Grand potential of free fermions on the stacked trellis lattice with two types of bond at T = 1

The infinite stacked trellis lattice has sites A and B in each cell (r₁,r₂,r₃). With a bare letter meaning cell 0, the bonds of type 1 are the translates of A–A(1,0,0), A–B, A–B(−1,0,0), A–B(0,−1,0) and B–B(1,0,0); those of type 2 are the translates of A–A(0,0,1) and B–B(0,0,1). Spinless fermions hop with the one-particle matrix h, whose elements are −3 on type 1 and −1 on type 2, with site energies 2 measured from the chemical potential. With Boltzmann's constant 1, bound W = 1 − T ln 2 − Ω, where Ω is the grand potential per site.

Bounds are rounded outwards (lower ones down, upper ones up), and the gaps between them come from the printed numbers.

Over h's eigenvalues ε, Ω = ⟨ε⟩/2 − T⟨ln 2cosh(ε/2T)⟩. So W is the mean of g(x) = ln cosh((1/2)√x) over the spectrum of x = h². As a sum of T ln(1 + x/ν²) over Matsubara frequencies ν, g has derivatives of alternating sign. The largest absolute row sum of h is 19, so x ≤ 361.

Summing the squares in a row of hᵏ gives the diagonal of h²ᵏ.
h²: 5×3² + 2² + 2×1² = 51; h⁴: 51² + 4×18² + 12² + 6×9² + 12×6² + 2×4² + 2×3² + 2×1² = 5011; h⁶: 351² + 2×324² + 2×243² + 2×150² + 128² + 8×81² + 11×54² + 2×36² + 24×27² + 4×18² + 14×9² + 2×6² + 2×1² = 619791.

For k = 0, 1, …, the moments mₖ = ⟨xᵏ⟩ begin 1, 51, 5011, 619791, 86592339, 13073447461, 2085282924703. The means of (361 − x)xᵏ begin 310, 13400, 1189180, 137152212, 18186386918, 2634231608718.

A Gauss, Radau or Lobatto rule replaces the spectrum by a few weighted nodes with the same moments up to order K, fixing none, one or both ends of x's range as nodes. The others are the roots of a polynomial that is orthogonal under the weight which vanishes at those ends. The rule integrates a Hermite interpolant of g, whose remainder has one sign, so rules with a node at 0 give lower bounds and the others upper bounds.
K = 1: Lobatto gives (310/361) g(0) + (51/361) g(361), so W ≥ 1.244.
   Gauss gives g(51), so W ≤ 2.879.
K = 2: Radau gives 0.4809 g(0) + 0.5191 g(5011/51), so W ≥ 2.212.
   Radau gives 0.97554 g(1340/31) + (241/9851) g(361) ≈ 2.5321 + 0.2155, so W ≤ 2.748.
K = 3: Lobatto gives 0.4405 g(0) + 0.5546 g(88.74) + 0.004935 g(361) ≈ 0 + 2.228 + 0.043, so W ≥ 2.271.
   Gauss, from the roots of 241x² − 36423x + 649922, gives 0.7238 g(20.67) + 0.2762 g(130.5) ≈ 1.1513 + 1.3862, so W ≤ 2.538.
K = 4: Radau, from the roots of x² − 201.63x + 7658.4, gives 0.3116 g(0) + 0.5280 g(50.76) + 0.1604 g(150.9) ≈ 0 + 1.515 + 0.874, so W ≥ 2.389.
   Radau, from the roots of 163005x² − 22915667x + 365250490, gives 0.6879 g(18.33) + 0.31107 g(122.25) + 0.001003 g(361) ≈ 1.0052 + 1.5041 + 0.0088, so W ≤ 2.519.

Gaps are relative to the last row's midpoint, W ≈ 2.45, and some odd K are skipped.
K | W ≥ | W ≤ | gap/W
5 | 2.401 | 2.475 | 3.0%
6 | 2.429 | 2.470 | 1.7%
7 | 2.432 | 2.457 | 1.0%
8 | 2.440 | 2.455 | 0.61%
10 | 2.4446 | 2.4497 | 0.21%
12 | 2.4459 | 2.4479 | 0.082%
14 | 2.44646 | 2.44718 | 0.029%
These rules and 14 exact moments took 0.3 s. The high-temperature series begins with about 6.3750 − 26.099 + 215.21 − 2281.9 ≈ −2086, with growing terms. Over a range of T, K = 8 gives:
T | W ≥ | W ≤
4 | 1.315606 | 1.315609
2 | 1.95232 | 1.95298
1 | 2.440 | 2.455
1/2 | 2.720 | 2.773
1/4 | 2.862 | 2.945

Now reverse the hopping's sign on the A–B(−1,0,0) and A–B(0,−1,0) bonds.
h²: 5×3² + 2² + 2×1² = 51; h⁴: 51² + 2×30² + 2×21² + 4×18² + 12² + 6×9² + 10×6² + 2×4² + 2×1² = 7603.
The moments become 1, 51, 7603, 1565871, 373122387, 96650206501, …, first differing at m₂. With the same K for both models, it takes K = 4 to prove that this raises Ω, by W ≤ 2.314 against the old bound, W ≥ 2.389.